TM gap above band 4 of a square photonic crystal of round rods, with plane group p4mm

Light in the plane of an infinite crystal obeys −∇²E = (2πν)² εE, for the field perpendicular to the plane, where ν is 1 over the vacuum wavelength. The cell is spanned by perpendicular vectors of length 1. With centres in fractional coordinates, ε = 4 in a disc of radius 0.12 centred at (0, 0); ε = 4 in a disc of radius 0.24 centred at (1/2, 1/2); and ε = 1 elsewhere. Bound max ν₄(k) and min ν₅(k) over the Brillouin zone.

Bounds, including that on |k|, are rounded outwards (lower ones down, upper ones up). So are the percentages that bound gap/midgap, which come from the printed bounds on ν.

Wave vectors are listed in the reciprocal basis, so exp(2πi G·r) is periodic for integers G = (h, j), and |G|² = h² + j². The discs fill f = π×0.12² ≈ 0.04524 and π×0.24² ≈ 0.1810 of the cell. So ε has mean 1.679 and Fourier coefficients 3 × Σ f F S, where F = 2J₁(x)/x at x = 2π|G| × radius, and S is the mean of exp(−2πi G·r) over the centres. These are the first few, with each entry calculated from unrounded values:

G | G² | x | F | S | coefficient
(1, 0) | 1 | 0.75, 1.51 | 0.931, 0.741 | 1, −1 | −0.276
(1, 1) | 2 | 1.07, 2.13 | 0.864, 0.530 | 1, 1 | 0.405
(2, 0) | 4 | 1.51, 3.02 | 0.741, 0.221 | 1, 1 | 0.221
(2, 1) | 5 | 1.69, 3.37 | 0.684, 0.113 | 1, −1 | 0.031
(2, 2) | 8 | 2.13, 4.27 | 0.530, −0.075 | 1, 1 | 0.031
(3, 0) | 9 | 2.26, 4.52 | 0.483, −0.105 | 1, −1 | 0.123
(3, 1) | 10 | 2.38, 4.77 | 0.439, −0.123 | 1, 1 | −0.007

Write [g] for a function's matrix in the kept plane waves. Ritz's method, with [ε], gives upper bounds. By Cauchy–Schwarz, multiplication by a positive g is at least the operator that is [1/g]⁻¹ on those waves and 0 on the rest. Apply that to g = c − ε, with a constant c > 4. The omitted waves then decouple and see ε = c. So replacing [ε] by c − [1/g]⁻¹ gives lower bounds, so long as each omitted wave has |k + G|² ≥ cν².

Symmetry and time reversal leave 1/8 of the zone, a triangle with corners Γ = (0, 0), X = (1/2, 0) and M = (1/2, 1/2). There |k| ≤ 0.7072, so c = (least omitted |G| − 0.7072)²/1.14², rounded down, serves up to ν = 1.14. Where a coarse search puts the edges:

waves | next G² | c | ν₄ at (1/4, 1/8) | ν₅ at X | time
13 | 5 | 1.79 | ≤ 0.822, no lower bound | ≤ 0.874, no lower bound | 4 ms
45 | 16 | 8.34 | [0.775, 0.792] | [0.8539, 0.8605] | 10 ms
137 | 45 | 27.7 | [0.7883, 0.7904] | [0.85901, 0.85967] | 40 ms
349 | 113 | 75.7 | [0.78970, 0.79015] | [0.85946, 0.85960] | 0.4 s

With 349 waves, the symmetry points and corners have:

k | vacuum ν² | ν₄ | ν₅
Γ | 0, 1 (×4) | [0.754, 0.755] | [0.934, 0.936]
X | 1/4 (×2), 5/4 (×4) | [0.786, 0.787] | [0.859, 0.860]
M | 1/2 (×4), 5/2 (×8) | [0.604, 0.605] | [1.067, 1.069]

The quadratic form is convex in k. So on a triangle, the top Ritz value in the centre's four lowest states is greatest at a corner, and bounds ν₄ from above. Five triangles give ν₄ ≤ 0.8224, as the worst cell keeps the better bound that the same test gave on a larger cell, from which it was cut:

corners | its ν there | bound kept from a larger cell
Γ, (1/4, 0), (1/4, 1/4) | 0.7881, 0.7762, 0.8350 | 0.8224 on Γ, X, (1/4, 1/4)
(1/4, 0), X, (1/4, 1/4) | 0.7906, 0.8123, 0.8055 | –
(1/4, 1/4), (3/8, 1/8), (1/2, 1/4) | 0.7827, 0.7885, 0.7217 | –
(1/4, 1/4), (1/2, 1/4), M | 0.7992, 0.7175, 0.6120 | –
(3/8, 1/8), X, (1/2, 1/4) | 0.7849, 0.8106, 0.7321 | –

For ν₅, take the lower-bound form, replace it by its tangent in k at the centre, and add a large penalty, of rank four, on its own four lowest states there. The least eigenvalue is then at most ν₅², and concave in k, so it's least at a corner. Five triangles give ν₅ ≥ 0.8284:

corners | its ν there
Γ, (1/4, 0), (1/4, 1/4) | 0.8940, 0.9080, 0.8929
(1/4, 0), X, (1/4, 1/4) | 0.8978, 0.8284, 0.9252
(1/4, 1/4), (3/8, 1/8), (1/2, 1/4) | 0.9422, 0.9012, 0.9571
(1/4, 1/4), (1/2, 1/4), M | 0.9252, 0.9619, 1.0533
(3/8, 1/8), X, (1/2, 1/4) | 0.9015, 0.8333, 0.9563

Now bisect the worst cell repeatedly, each half keeping its parent's bound if that is better.

triangles | max ν₄ ≤ | min ν₅ ≥ | gap/midgap ≥ | time
1 + 1 | 0.9104 | 0.8147 | not proved | 0.1 s
5 + 5 | 0.8224 | 0.8284 | 0.7% | 0.6 s
20 + 20 | 0.7957 | 0.8589 | 7.6% | 2.6 s
80 + 80 | 0.7920 | 0.8594 | 8.1% | 10 s

So 0.7920 < ν < 0.8594 has no TM mode. Conversely ν₄ ≥ 0.7915 at (3/16, 3/16) and ν₅ ≤ 0.8596 at X, which encloses both edges and limits the ratio to 8.3%. Before rounding, the cutoff's uncertainty in those two levels makes up nearly all of the enclosures' combined width. Those two Ritz states hold 80% and 36% of their electric energy where ε = 4.

TE modes fill this gap: band 4 runs from below 0.667 at M to above 0.912 at X.

With 145 waves and other sizes:

radius | max ν₄ | min ν₅
0.105, 0.225 | [0.822, 0.827] | [0.867, 0.869]
0.115, 0.235 | [0.799, 0.804] | [0.861, 0.863]
0.125, 0.245 | [0.778, 0.782] | [0.854, 0.857]
0.135, 0.255 | [0.759, 0.763] | [0.846, 0.848]

Raising ε anywhere lowers every frequency, so 0.827 < ν < 0.846 stays free of TM modes even if each radius errs independently by up to 0.015.